Slowest relaxation of a stirred mixture of 2 species

N particles react by
2A ⇌ A + B, k = 1 forward, 2 back
2A ⇌ 2B, k = 2 forward, 8 back
A + B ⇌ 2B, k = 1 forward, 2 back
at rates k·nn′/N, or k·n(n − 1)/N for like reactants. Bound the master equation's least nonzero decay rate Δ, over all compositions, as N → ∞.

All bounds are rounded outwards (lower ones down, upper ones up). The percentage width comes from the printed bounds.

Write dp/dt = −Hp/N. Detailed balance holds at A:B = 2:1, so H is similar to a sum of positive terms hᵢⱼ, one for each pair of particles. Two particles: H = [[6,−2,−16], [−2,3,−4], [−4,−1,20]] on AA,AB,BB. So a pair term has norm at most 23.679.

Upper bounds. The fractions obey a′ = −5a² + ab + 18b², b′ = 5a² − ab − 18b². Near an equilibrium, linear observables are eigenfunctions up to an error of order 1/√N, so each nonzero eigenvalue x of the linearized dynamics is at least Δ. Its matrix is minus the Jacobian. For example, by composition A:B,
2:1 has [[19,−38], [−19,38]]/3, x(x − 19) = 0, so Δ ≤ 19.

Lower bounds. H² sums products of pair terms that coincide (≥ 0), share one particle (T) or are disjoint (R ≥ 0). If T + tR ≥ κH for n particles and some fixed t, averaging over the n-subsets of N particles gives T + tR(n − 3)/(N − 3) ≥ κH(N − 2)/(n − 2). For large N the left side is at most H², so Δ ≥ κ/(n − 2). For n = 3, κ is the least generalized eigenvalue away from the zero mode. On the class of connected states on which H acts:
AAA,AAB,ABB,BBB: H = [[18,−4,−16,0], [−6,12,−8,−48], [−12,−4,26,−12], [0,−4,−2,60]], T = [[228,−52,−264,384], [−78,254,−48,−2136], [−198,−24,422,−660], [48,−178,−110,2412]], 8κ³ − 527κ² + 9377κ − 48804 = 0, κ = 9.795
So Δ ≥ 9.79.
For n = 4, t = 1, κ is the least generalized eigenvalue away from the zero mode. On the class of connected states on which H acts:
AAAA,AAAB,AABB,ABBB,BBBB: H = [[36,−6,−16,0,0], [−12,27,−12,−48,0], [−24,−9,38,−18,−96], [0,−12,−6,69,−24], [0,0,−4,−3,120]], T + R = [[1128,−228,−704,576,1536], [−456,1122,−232,−3168,2304], [−1056,−174,1788,−1020,−12288], [288,−792,−340,4062,−3600], [96,72,−512,−450,12048]], κ = 24.96
So Δ ≥ 12.4.

Lower bounds on Δ as n grows. Knabe's version uses only the n-particle gap ε and the pair term's norm, and the other columns are κ/(n − 2):
n | largest matrix | gap ε of H ≥ | Knabe (ε − 23.679)/(n − 2) | t = 0 | t = 1 | t = 100 | seconds
3 | 4 | 15.6 | none | 9.79 | 9.79 | 9.79 | 0.02
4 | 5 | 31.05 | 3.6855 | 10.0 | 12.4 | 18.915 | 0.01
5 | 6 | 51.7 | 9.34 | 10.1 | 15.0 | 18.963 | 0.02
7 | 8 | 107.5 | 16.7642 | 10.2 | 17.4 | 18.982 | 0.02
10 | 11 | 166.7 | 17.8 | 10.3 | 18.08 | 18.9902 | 0.02
15 | 16 | 262.1 | 18.3 | 10.3 | 18.45 | 18.9943 | 0.02
25 | 26 | 452.3 | 18.6 | 10.3 | 18.69 | 18.9969 | 0.02

So 18.9969 ≤ Δ ≤ 19, a width of 0.016% of the upper bound. A worst state (uncertified) at n = 25, t = 100 has mean composition 65:35%, against 67:33% for the best equilibrium above.